Local energies of the spin-(1, 3/2) Ising chain with single-ion anisotropy and a field along x

Each cell n ∈ ℤ has spins aₙ and bₙ of lengths 1 and 3/2 (ħ = 1), and

H = Σₙ [aᶻₙbᶻₙ + bᶻₙaᶻₙ₊₁ + (aᶻₙ)² + (bᶻₙ)² − aˣₙ − bˣₙ].

Bound the ground-state energy per cell, e, by Barta's inequality with Jastrow functions.

Bounds are rounded outwards (lower ones down, upper ones and ⟨H⟩ up). Gaps come from the printed bounds.

No off-diagonal element in the z basis is positive. The ground state is then nonnegative, so for any ψ > 0, e is an average of the local energy Hψ/ψ per cell over configurations, and at least its minimum. For spins of length s and z component m, put ψ = φ Π √binomial(2s, s + m). A step from m to m ± 1 then contributes s ∓ m in place of a square root. A pattern lists the sites in the order a₁, b₁, a₂, … and repeats. In patterns, +, 0 and − are m = 1, 0 and −1. Single and double arrows are m = ±½ and ±3/2.

For φ = 1 the local energy is 3.75 on +⇑, −0.25 on +↑ and −2.25 on +↓, and a search of all patterns finds nothing lower than −2.25.

For φ = Πₙ u^((aᶻₙ)² + (bᶻₙ)²) v^(2 (aᶻₙbᶻₙ + bᶻₙaᶻₙ₊₁)), lowering aᶻₙ multiplies φ by u^(−2aᶻₙ + 1) v^(−2bᶻₙ₋₁ − 2bᶻₙ); lowering bᶻₙ, by u^(−2bᶻₙ + 1) v^(−2aᶻₙ − 2aᶻₙ₊₁) (with the values before the move).

pattern | local energy | at u = 3/4, v = 13/15
+⇑ | 6.25 − 1.5u⁻²v⁻⁴ − u⁻¹v⁻⁶ | −1.6232
+↑ | 2.25 − u⁻¹v⁻² − v⁻⁴ − 0.5u²v⁴ | −1.4563
+↓ | 0.25 − u⁻¹v² − v⁴ − 0.5u²v⁻⁴ | −1.8142
+⇓ | 0.25 − 1.5u⁻²v⁴ − u⁻¹v⁶ | −1.8195
0↑ | −0.75 − 0.5(uv⁻² + uv² + u²) | −1.8122

Each piece of the local energy depends on at most three consecutive spins, so a configuration is a path through overlapping words, and the lowest is a cycle. The table shows a few, including the lowest from a search of them all, the pattern +⇓, so e ≥ −1.8195.

A matrix-product state of bond dimension 16 gives e ≤ −1.6779. Each row below optimizes one factor for every product of z components of its type and of even degree. Distances count places in the order above. The factors printed above were simplified, so a row of the same type can do better. A gap is the distance to −1.6779 as a fraction of that bound's depth below the infinite-temperature energy of 23/12.

products | factors | e ≥ | gap | some lowest patterns | ⟨H⟩ in ψ | time
one site | 2 | −2.25 | 16% | 0↑, −⇑, −↑ | −1.24999 | 0.01 s
pairs, distance ≤ 1 | 4 | −1.808 | 3.6% | +⇑, 0↑, 0↓ | −1.666 | 0.01 s
pairs, distance ≤ 2 | 6 | −1.740 | 1.7% | +⇑, +⇓, −⇑ | −1.6749 | 0.03 s
pairs, distance ≤ 3 | 8 | −1.737 | 1.6% | +⇑, +⇓, −⇑ | not computed | 0.1 s
degree ≤ 4, distance ≤ 1 | 8 | −1.768 | 2.5% | +⇑, +↑, +↓ | −1.6720 | 0.02 s
degree ≤ 4, distance ≤ 2 | 20 | −1.694 | 0.45% | +↓, +⇓, 0↑ | −1.67750 | 0.4 s

So local energies and that state give −1.694 ≤ e ≤ −1.6779. The lower bound comes from the optimized factors of the row “degree ≤ 4, distance ≤ 2”, by a separate certificate that is not printed. For comparison, locally translation-invariant density matrices on four spins give e ≥ −1.6843 (0.2 s), a gap of 0.0064, which is 2.5 times narrower than the 0.0161 of local energies. Altogether, with those density matrices, −1.6843 ≤ e ≤ −1.6779.